A biaxial molecular magnet of spin 17/2 in a tilted field: bounds from sums of squares

A giant spin has the anisotropy D S_z² + E′(S_x² − S_y²), with D = −1 and E′ = −0.1, so that z is its easy axis and y its hard one. The Zeeman field is (15, 0, 1.5). On the 18 states of S = 17/2, with [S_x, S_y] = iS_z,
H = −0.1 S_x² + 0.1 S_y² − S_z² − 15 S_x − 1.5 S_z.
Bound the lowest eigenvalue E.

Bounds are rounded outwards (lower ones down, upper ones up). Gaps and percentages come from the printed numbers, unless stated otherwise.

A coherent state along the unit vector n has ⟨S_x²⟩ = 68 n_x² + 4.25, so ⟨H⟩ = −6.8 n_x² + 6.8 n_y² − 68 n_z² − 127.5 n_x − 12.75 n_z − 4.25. At n = (√0.75, 0, 0.5), E ≤ −143.14. At the unrounded minimum the curvatures of ⟨H⟩/S are 6.638 and 20.57, so harmonic fluctuations would lower its −143.144 by (√20.57 − √6.638)²/4, to −144.103 (uncertified). With m the projection on the unrounded best n, the states m = 15/2 and 13/2 lie 13.6 and 27.2 above m = 17/2, and |⟨17/2|H|13/2⟩| ≈ 5.08. Mixing m ≥ 13/2 gives E ≤ −144.071, m ≥ 9/2 gives E ≤ −144.221 and m ≥ 1/2 gives E ≤ −144.278.

Berezin–Lieb. H is an integral over coherent-state projectors, which resolve the identity, of a function found by S_x → 9.5 n_x and S_x² → 9.5·10 n_x² − 4.75. So E is at least that function's minimum on the sphere. The function is −9.5 n_x² + 9.5 n_y² − 95 n_z² − 142.5 n_x − 14.25 n_z + 4.75. Adding 105.45 (n² − 1) and completing squares, E ≥ 4.75 − 105.45 − 71.25²/95.95 − 7.125²/10.45 ≥ −158.47.

Real squares. Adding 1.14 times the Casimir S_x² + S_y² + S_z² = 80.75 gives H + 92.055 = 1.04 S_x² + 1.24 S_y² + 0.14 S_z² − 15 S_x − 1.5 S_z. Completing each square, E ≥ −92.055 − 7.5²/1.04 − 0.75²/0.14 ≥ −150.16. Equality would need the sharp values S_x ≈ 7.21, S_y = 0 and S_z ≈ 5.36, against ΔS_y ΔS_z ≥ |⟨S_x⟩|/2 ≈ 3.605.

Complex squares are positive too, and bring in the commutators:
A = 0.981 S_x + 0.92 iS_y − 7.42, A†A = 0.962361 S_x² + 0.8464 S_y² − 14.55804 S_x − 0.90252 S_z + 55.0564,
B = 0.081 S_z − 0.16 iS_y − 0.29, B†B = 0.0256 S_y² + 0.006561 S_z² − 0.01296 S_x − 0.04698 S_z + 0.0841.
With 1.081 times the Casimir,
H + 87.29075 = 0.981 S_x² + 1.181 S_y² + 0.081 S_z² − 15 S_x − 1.5 S_z = A†A/0.981 + B†B/0.081 + r S_y² − 7.42²/0.981 − 0.29²/0.081,
where r = 1.181 − 0.92²/0.981 − 0.16²/0.081 ≈ 0.0022 > 0. So E ≥ −87.29075 − 7.42²/0.981 − 0.29²/0.081 ≥ −144.46.

Diagonalization gives E ≤ −144.28029, which is about 1.14 below the best coherent state's −143.144. Gaps are shares of that 1.14. The ground state's unrounded moments give ⟨A†A/0.981⟩ ≈ 0.12, ⟨B†B/0.081⟩ ≈ 0.048 and ⟨r S_y²⟩ ≈ 0.0048. The harmonic estimate is too high by 16%. The best sums of squares of polynomials of degree d in the spin give these bounds, beside the (uncertified) moments of their dual solutions. Each row has its own certificate, which isn't printed, so d = 1 can beat the rounded squares above.
d | operators | E ≥ | gap | ⟨S_x²⟩ | ⟨S_y²⟩ | ⟨S_z²⟩ | ⟨S_x⟩ | ⟨S_z⟩ | time
1 | 4 | −144.44746 | 15% | 58.73 | 1.90 | 20.12 | 7.55 | 3.55 | 20 ms
2 | 9 | −144.28042 | 0.011% | 57.63 | 2.22 | 20.90 | 7.48 | 3.77 | 40 ms
3 | 16 | −144.28030 | 0.00088% | 57.63 | 2.22 | 20.90 | 7.48 | 3.77 | 0.1 s
exact | – | −144.28030 | – | 57.63 | 2.22 | 20.90 | 7.48 | 3.77 | –

For other spins, with the linear terms multiplied by S/8.5, the energy, that scale and each method's gap are below. The row S = 17/2 uses the figures above, and the others unrounded ones.
S | E ≤ | scale | Berezin–Lieb | real squares | d = 1 | d = 2
2 | −8.75 | 0.262 | 1567% | 486% | 154% | ≤0.01%
4 | −33.02 | 0.583 | 1227% | 451% | 71% | ≤0.01%
17/2 | −144.28 | 1.14 | 1245% | 516% | 15% | 0.011%
17 | −569.02 | 2.06 | 1344% | 591% | 4.5% | ≤0.01%
34 | −2260.85 | 3.87 | 1410% | 639% | 1.9% | ≤0.01%